A particle in a wavy disc with the harmonics 1, 2 and 6

A hard wall follows (1.25ρ cos t, ρ sin t), with ρ = 1 + 0.2 cos t + 0.1 cos 2t − 0.02 cos 6t. Bound the lowest eigenvalue λ of the continuum −∇² inside.

Bounds, including those on the sums u and v, are rounded outwards (lower ones down, upper ones up). Percentages come from the printed bounds.

The area is 1.2815π, so Faber–Krahn gives λ ≥ 4.512. In polar coordinates, these two sums solve −∇²ψ = k²ψ exactly, for k = 2.17 and 2.24:

u = J₀(2.17r) + 0.46 J₁(2.17r) cos θ + 0.66 J₂(2.17r) cos 2θ + 0.08 J₃(2.17r) cos 3θ + 0.19 J₄(2.17r) cos 4θ + 0.5 J₅(2.17r) cos 5θ − 4 J₆(2.17r) cos 6θ
v = J₀(2.24r) + 0.5 J₁(2.24r) cos θ + 0.66 J₂(2.24r) cos 2θ + 0.08 J₃(2.24r) cos 3θ + 0.21 J₄(2.24r) cos 4θ + 0.11 J₅(2.24r) cos 5θ − 2.3 J₆(2.24r) cos 6θ

Along the part of the wall that symmetry doesn't repeat, with each term rounded to four decimals and left out if that gives zero:

t | r, θ | u on the wall | v on the wall
0° | 1.600, 0.0° | −0.3761 + 0.0686 + 0.3049 + 0.0307 + 0.0380 + 0.0390 − 0.0976 = 0.0075 | −0.3902 + 0.0511 + 0.2952 + 0.0318 + 0.0456 + 0.0097 − 0.0659 = −0.0227
15° | 1.580, 12.1° | −0.3694 + 0.0751 + 0.2810 + 0.0243 + 0.0244 + 0.0183 − 0.0274 = 0.0263 | −0.3853 + 0.0590 + 0.2730 + 0.0253 + 0.0294 + 0.0046 − 0.0185 = −0.0125
30° | 1.482, 24.8° | −0.3245 + 0.1063 + 0.2066 + 0.0075 − 0.0049 − 0.0160 + 0.0563 = 0.0313 | −0.3488 + 0.0963 + 0.2039 + 0.0078 − 0.0059 − 0.0040 + 0.0382 = −0.0125
45° | 1.292, 38.7° | −0.1865 + 0.1467 + 0.0692 − 0.0096 − 0.0184 − 0.0157 + 0.0195 = 0.0052 | −0.2221 + 0.1474 + 0.0700 − 0.0102 − 0.0224 − 0.0040 + 0.0133 = −0.0280
60° | 1.100, 54.2° | 0.0092 + 0.1408 − 0.0892 − 0.0149 − 0.0096 + 0.0001 − 0.0107 = 0.0257 | −0.0304 + 0.1480 − 0.0917 − 0.0160 − 0.0118 − 0.0074 = −0.0093
75° | 0.983, 71.5° | 0.1476 + 0.0825 − 0.2011 − 0.0100 + 0.0022 + 0.0047 − 0.0025 = 0.0234 | 0.1091 + 0.0882 − 0.2084 − 0.0107 + 0.0028 + 0.0012 − 0.0017 = −0.0195
90° | 0.920, 90.0° | 0.2260 − 0.2323 + 0.0064 + 0.0048 = 0.0049 | 0.1890 − 0.2417 + 0.0079 + 0.0033 = −0.0415
105° | 0.878, 108.5° | 0.2791 − 0.0849 − 0.1744 + 0.0075 + 0.0015 − 0.0028 − 0.0013 = 0.0247 | 0.2435 − 0.0919 − 0.1819 + 0.0082 + 0.0018 − 0.0007 − 0.0009 = −0.0219
120° | 0.886, 125.8° | 0.2681 − 0.1563 − 0.0697 + 0.0089 − 0.0045 − 0.0032 = 0.0433 | 0.2322 − 0.1690 − 0.0727 + 0.0097 − 0.0056 − 0.0022 = −0.0076
135° | 0.972, 141.3° | 0.1616 − 0.2038 + 0.0545 + 0.0051 − 0.0071 + 0.0044 + 0.0040 = 0.0187 | 0.1232 − 0.2183 + 0.0566 + 0.0055 − 0.0087 + 0.0011 + 0.0028 = −0.0378
150° | 1.069, 155.2° | 0.0445 − 0.2239 + 0.1787 − 0.0040 − 0.0017 + 0.0039 + 0.0095 = 0.0070 | 0.0049 − 0.2366 + 0.1841 − 0.0043 − 0.0021 + 0.0010 + 0.0065 = −0.0465
165° | 1.103, 167.9° | 0.0056 − 0.2345 + 0.2589 − 0.0127 + 0.0080 − 0.0040 − 0.0040 = 0.0173 | −0.0340 − 0.2464 + 0.2660 − 0.0136 + 0.0099 − 0.0010 − 0.0027 = −0.0218
180° | 1.100, 180.0° | 0.0093 − 0.2406 + 0.2831 − 0.0157 + 0.0120 − 0.0079 − 0.0131 = 0.0271 | −0.0303 − 0.2529 + 0.2910 − 0.0168 + 0.0148 − 0.0020 − 0.0090 = −0.0052

A fine grid with a bound on the second derivative proves u ≥ 0.0046 and v ≤ −0.0052 on the whole wall. As v(0) = 1, a nodal domain of v lies inside, so λ ≤ 2.24² = 5.0176. If u were negative somewhere inside, that nodal domain would have the level 2.17², and so by Faber–Krahn an area of at least 1.228π. For r ≤ 0.25, |Jₘ(x)| ≤ (x/2)ᵐ/m! gives u ≥ J₀(0.5425) − 0.150 > 0. The remaining area 1.219π is too small. So u is positive, and by Barta λ ≥ 2.17² = 4.7089. Linear programs for the coefficients, which must leave a margin for the gaps in the grid, give:

highest order | lower | upper | gap/upper | time
0 | 2.25 | 7.61 | 70% | 0.2 s
1 | 3.07 | 6.84 | 55% | 0.3 s
2 | 4.64 | 5.16 | 10% | 0.4 s
4 | 4.67 | 5.04 | 7.3% | 0.6 s
7 | 4.817 | 4.899 | 1.7% | 0.8 s
11 | 4.848 | 4.868 | 0.41% | 1.1 s
17 | 4.852 | 4.864 | 0.25% | 1.7 s

The best lower bound, 4.852, beats Faber–Krahn by 7.5%.